The ground-state spin of Ni₈ as a cubane with a dangling site on each vertex

All 8 sites are Ni²⁺ (s = 1). H = Σ J Sᵢ·Sⱼ over 10 bonds (model values, cm⁻¹):
J = 20 on 1–5, 2–6, 3–7, 4–8
J = 4 on 1–2, 1–3, 1–4, 2–3, 2–4, 3–4
Without diagonalizing, which total spin from 0 to 8 has the least energy E(S)? M is the total Sᶻ.

Bounds are rounded outwards (lower ones down, upper ones up). Differences and the percentage come from the printed bounds.

Lieb–Mattis fails on the loop 1–2–3–1, with its 3 antiferromagnetic bonds. A best collinear state turns 3, 4, 5, 6 down and frustrates 1–2, 3–4, for an energy −104 + 2×8 = −88 and |M| = 0.

S(A) sums the spins on the sites A, and a ⊗ b → c gives the sizes of two spins and of their sum. In a coupled state Sᵢ acts as gᵢS(A) (projection theorem), with g = 1 at first. Joining A to B adds the energy K times the product S(A)·S(B), where K = Σ J gᵢgⱼ over the bonds between them:
  S₂ with S₆, 1 ⊗ 1 → 0: product (0 − 2 − 2)/2 = −2, K = 20, energy −40.
  S₃ with S₇, 1 ⊗ 1 → 0: product (0 − 2 − 2)/2 = −2, K = 20, energy −40.
  S₄ with S₈, 1 ⊗ 1 → 0: product (0 − 2 − 2)/2 = −2, K = 20, energy −40.
  S₁ with S₅, 1 ⊗ 1 → 0: product (0 − 2 − 2)/2 = −2, K = 20, energy −40.
So min E ≤ −4×40 = −160, with S = 0. A matrix-product state certifies E(0) ≤ −162.57. Any sector with a lower bound above that is out.

Split H − 20M into solvable pieces, whose minima add up to a lower bound. M′ is a piece's own M:
  20 S₁·S₅ − 20M′ is least at 1 ⊗ 1 → 0: 20×(−2) − 20×0 = −40; likewise S₂·S₆, S₃·S₇ and S₄·S₈
  2 S(1,2,3,4)² is least at spin 0: 2×0 = 0
The pieces' fields total 20 on every site. Subtract the squares' s(s+1) terms, 16. The sum is −4×40 − 16 = −176, so at M = S, E(S) ≥ −176 + 20S. That reaches −162.57 at S ≈ 0.67, and excludes S ≥ 1.

A moment bound minimizes ⟨H⟩ requiring only ⟨O†O⟩ ≥ 0 for spin polynomials O of a given degree (at degree 3, scalars and vectors on connected sites), and that S² acts as S(S+1) in the moments used. Optimality adds two facts about a sector's lowest state: ⟨[H, Sᵢ·Sⱼ×Sₖ]⟩ = 0, and ⟨[O, [H, O]]⟩ ≥ 0 for O = Σ c Sᵢ·Sⱼ. Certified bounds on E(S) (costs are for S = 0):
S | multiplets | degree 1 (4 moments, <0.1 s) ≥ | degree 2 (36, <0.1 s) ≥ | + optimality (36, 0.1 s) ≥ | + degree 3 (83, 0.2 s) ≥ | trial ≤
0 | 91 | −176.01 | −162.83 | −162.83 | −162.58 | −162.57
1 | 232 | −170.93 | −152.68 | −152.05 | −146.46 | −144.72
The spins not listed are already excluded.

E(0) is enclosed to 0.01 cm⁻¹ (0.0062% of 162.57). So the ground state has S = 0, as the collinear state suggests. The lowest level of another spin lies between −146.46 + 162.57 = 16.11 and −144.72 + 162.58 = 17.86 cm⁻¹ higher.

Uncertified, symmetrized ⟨Sᵢ·Sⱼ⟩ at S = 0 in the last relaxation (trial state in brackets), for one bond of each symmetry class: −0.19 (−0.19) on 1–2, −1.97 (−1.97) on 1–5.